A random-field ferromagnet on the triangular lattice, repeating every 12 sites

The infinite triangular lattice consists of the integer points (x, y), with metric R² = x² + xy + y². Spins σ = ±1 have H = −Σ J σσ′ − Σ η σ, with bonds on the pairs at R² = 1. The couplings have periods (4,0) and (0,3). Counting x from 0 along each row, the rows y = 0 to 2 of a cell are abcd, efgh, ijkl. Two letters name a bond, which may cross into the next cell. Unless listed, J = 1 and η = 0.

Sample 1: η = −2 on f; η = −3 on h; η = 5 on e, i.
Sample 2: η = −2 on a; η = −3 on j; η = 6 on d.
Sample 3: η = −1 on a; η = 1 on l; η = −2 on e; η = 2 on i, j; η = 3 on d, f; η = −4 on k; η = 5 on h.
Sample 4: η = 1 on j; η = −3 on e; η = −4 on c, k; η = −5 on a; η = 5 on b, h, l; η = 6 on g.

Bound each sample's ground-state energy per cell, E₀, over all configurations of the infinite lattice.

Per cell, E = −S + 2W, where S is the sum of the strengths |J| and |η|, and W is that sum over the broken (positive) terms. A path of bonds between opposite fields, written [a…b], must break a bond or an end's field. If such paths are weighted so that those through each term add to at most its strength, their total weight is at most W. Those tried here repeat no letter and have at most 6 terms.

Sample 1 has S = 51. Its shortest candidates have 3 terms ([ef], [eh], [fi]), and the best weights give W ≥ 3. Breaking ef, eh, fi in every cell would pay for these, but gives [eah] no break. Allowing up to 4 terms (13 candidates) gives 5.
The certificate puts weight 1 on [ef], [eh], [fi], [elh], [hai]. So E₀ ≥ −51 + 2·5 = −41.
Setting σ = +1 on the whole cell breaks f, h (a single letter is a field), so W = 5 and E₀ = −41. The shortest paths proved 60% of W.

Sample 2 has S = 47. Its shortest candidate has 3 terms ([ad]), and the best weights give W ≥ 1. Breaking ad in every cell would pay for it, but gives [aid] no break. Allowing up to 4, 5 terms (6, 30 candidates) gives 4, 5.
The certificate puts weight 1 on [ad], [ahd], [dij], [dgj], [dlkj]. So E₀ ≥ −47 + 2·5 = −37.
Setting σ = +1 on the whole cell breaks a, j, so W = 5 and E₀ = −37. The shortest paths proved 20% of W.

Sample 3 has S = 59. Its shortest candidates have 3 terms ([ad], [ah], [ai], [aj], [ef], [eh], [ei], [el], [hk], [jk], [kl]), and the best weights give W ≥ 6. Breaking hk, jk, a, e, l in every cell would pay for these, but gives [dlk] no break. Allowing up to 4 terms (61 candidates) gives 7.
The certificate puts weight 1 on [ai], [ef], [eh], [hk], [jk], [kl], [dgk]. So E₀ ≥ −59 + 2·7 = −45.
Setting σ = +1 on the whole cell breaks a, e, k, so W = 7 and E₀ = −45. The shortest paths proved 86% of W.

Sample 4 has S = 74. Its shortest candidates have 3 terms ([ab], [ah], [aj], [bc], [be], [bk], [cg], [cl], [eh], [el], [gk], [hk], [jk], [kl]), and the best weights give W ≥ 13. Breaking ab, ah, bc, be, bk, cg, cl, eh, el, gk, hk, kl, j in every cell would pay for these, but gives [ail] no break. Allowing up to 4 terms (65 candidates) gives 16.
The certificate puts weight 1 on [aj], [ah], [ab], [bk], [be], [bc], [cg], [cl], [el], [eh], [gk], [hk], [kl], [ail], [adh], [cfg]. So E₀ ≥ −74 + 2·16 = −42.
Setting σ = +1 on the whole cell breaks a, c, e, k, so W = 16 and E₀ = −42. The shortest paths proved 81% of W. A ground state can break terms with spare strength only at zero density, and here these are ae, bf, bj, cd, ck, dg, di, dl, ef, ei, fi, fj, gh, gj, hl, ij, jk, b, g, h, l.

All this took 0.2 s, with the cell's paths already listed.